Lower bounds from spin-reflection positivity for a C₁₂H₁₂ non-Kekulé diradical with one square in the Pariser–Parr–Pople model

The molecule is C₁₂H₁₂, with the SMILES [CH2]C([CH2])=CC(C=C)=CC1=CC=C1. Its 12 carbons, numbered in that order, have one π orbital each, and the 12 bonds are 1–2–3, 4–5–6–7, 8–9–10–11–12, 2–4, 5–8 and 9–12. The Hamiltonian is H = −t Σ hᵢⱼ + U Σ nᵢ↑nᵢ↓ + Σ Vᵢⱼ(nᵢ − 1)(nⱼ − 1), where hᵢⱼ = Σσ (c†ᵢσ cⱼσ + h.c.) hops along a bond. Here t = 2.4 eV and U = 11.26 eV. The geometry is idealized as flat, with bonds of 1.4 Å, regular rings, radial bonds from the rings and 120° angles in the chains; 1–2–4–5, 2–4–5–6, 8–5–6–7, 4–5–8–9 and 5–8–9–12 are trans. The last sum has each pair of atoms once. At r Å apart, Vᵢⱼ is Ohno's form U/√(1 + (Ur/14.4)²) rounded to 0.01 eV, which at the shortest distances gives 7.59 eV at 1.40 Å, 6.11 eV at 1.98 Å and 5.25 eV at 2.425 Å.

E(M) is the lowest energy of this finite lattice model with 12 π electrons and Sᶻ = M, that is, with total spin at least M. We certify these energies and the spin gap.

Bounds are rounded outwards (lower ones down, upper ones up), unless marked ≈. Differences and percentages come from the printed numbers, and errors marked < are rounded up.

Atoms 1, 3, 4, 6, 8, 10 and 12 form one sublattice, against five in the other, and we start from half the difference, M = 1. Exchange particles and holes for the down spins, with a sign on one sublattice. A state becomes a 792×792 matrix W, indexed by the occupations a of seven up electrons and b of seven down holes. H acts as L(W) = TW + WT + D∘W, where T is the spinless hopping, ∘ multiplies entries, and D(a, b) = ½Σᵢⱼ Vᵢⱼ(aᵢ − bᵢ)(aⱼ − bⱼ) with Vᵢᵢ = 11.26 eV. Moving one electron from atom 1 to 2 costs D = 11.26 − 7.59 = 3.67 eV. The matrix V has no eigenvalue below 1.79 eV, so the cross term −a·Vb is minus a Gram matrix.

Replacing a Hermitian W by |W| can't raise that term and changes no other, so some lowest state has W₀ ⪰ 0 (Lieb). If W ≻ 0 and L(W) ⪰ eW, then E(1) tr(W₀W) = tr(W₀L(W)) ≥ e tr(W₀W). This matrix form of Barta's bound needs only 792×792 factorizations for 627,264 amplitudes. The Hückel levels are ±5.3987, ±4.6954, ±3.6335, ±1.9933, ±0.8674 and 0 (twice) eV. W = 1 has L(W) = 2T, so the lowest seven give e ≈ 2×(−16.5883) = −33.1766 eV. The best determinant found gives −22.27361 eV and a converged Lanczos vector −23.59831 eV. Errors below are measured from the latter, as shares of the correlation energy between the two, 1.32470 eV.

The matrix exp(−βT) is a projected spin-density-wave state, and multiplying its entries by exp(−gD), a Jastrow factor, keeps it positive (β and g are in 1/eV). With tr W² = 1 and δ = 10⁻⁷ added to the diagonal, the largest e and the Rayleigh quotient bracket E(1) (a dash is below −100):

β | g = 0 | g = 0.02 | g = 0.05 | g = 0.07 | g = 0.1
0.3 | [−35, −21.3] | [−26.3, −21.0] | [−25.6, −20.5] | [−25.8, −20.0] | [−26.4, −19.1]
0.5 | [–, −22.1] | [−72, −22.4] | [−27.5, −22.5] | [−24.60, −22.4] | [−25.2, −22.0]
0.7 | [–, −21.9] | [–, −22.4] | [−39, −22.90] | [−27.0, −22.98] | [−25.1, −22.83]
1.5 | [–, −21.4] | [–, −22.2] | [−66, −22.92] | [−47, −23.20] | [−36, −23.32]
3 | [–, −21.2] | [–, −22.0] | [−87, −22.82] | [−82, −23.14] | [−80, −23.32]
10 | [–, −21.2] | [–, −21.9] | [–, −22.77] | [–, −23.09] | [–, −23.28]

The best lower bound here, at β = 0.5 and g = 0.07, errs by 76%, and the best upper bound, at β = 1.5 and g = 0.1, by 21%. The latter state's own lower bound is worse than that of W = 1. Lanczos vectors grown from W = 1 needn't be positive, so δ is tuned for their lower bounds.

steps | least eigenvalue of W | δ | E(1) ≥ | error | E(1) ≤ | error
4 | −0.03 | 0.1 | −28.31 | 356% | −19.228 | 330%
8 | −0.01 | 0.03 | −25.07 | 111% | −22.804 | 60%
12 | −0.02 | 0.3 | −28.32 | 356% | −23.388 | 16%
16 | −0.01 | 0.1 | −29.18 | 421% | −23.558 | 3.0%
24 | −3×10⁻⁴ | 0.003 | −25.93 | 176% | −23.59739 | 0.069%
32 | −6×10⁻⁵ | 3×10⁻⁴ | −24.58 | 74% | −23.59828 | 0.0023%
48 | −3×10⁻⁶ | 3×10⁻⁵ | −23.667 | 5.2% | −23.59831 | <0.0008%

After 128 Lanczos steps, W's eigenvalues begin 0.892, 0.247, 0.178, 0.163 and 0.144, and 16 of the 792 are below 10⁻⁷. With δ = 10⁻⁹ it proves −23.59832 ≤ E(1) ≤ −23.59831 eV, in 6.7 s. Other sectors go the same way.

M | size of W | free electrons | E(M) ≥ | E(M) ≤ | E(M) − E(M − 1)
0 | 924 | −33.1766 | −23.5984 | −23.5983 | –
1 | 792 | −33.1766 | −23.5984 | −23.5983 | [−0.0001, 0.0001]
2 | 495 | −31.4418 | −22.3381 | −22.3380 | [1.2602, 1.2604]
3 | 220 | −27.4552 | −19.5919 | −19.5918 | [2.7461, 2.7463]
4 | 66 | −20.1882 | −14.1281 | −14.1280 | [5.4637, 5.4639]
5 | 12 | −10.7974 | −7.4739 | −7.4738 | [6.6541, 6.6543]
6 | 1 | 0.0000 | 0.0000 | 0.0000 | [7.4738, 7.4739]

So E(1) belongs to a triplet, no state lies more than 0.0001 eV below it, and the lowest state of higher spin is 1.2602 to 1.2604 eV above it, against 1.7348 eV for free electrons.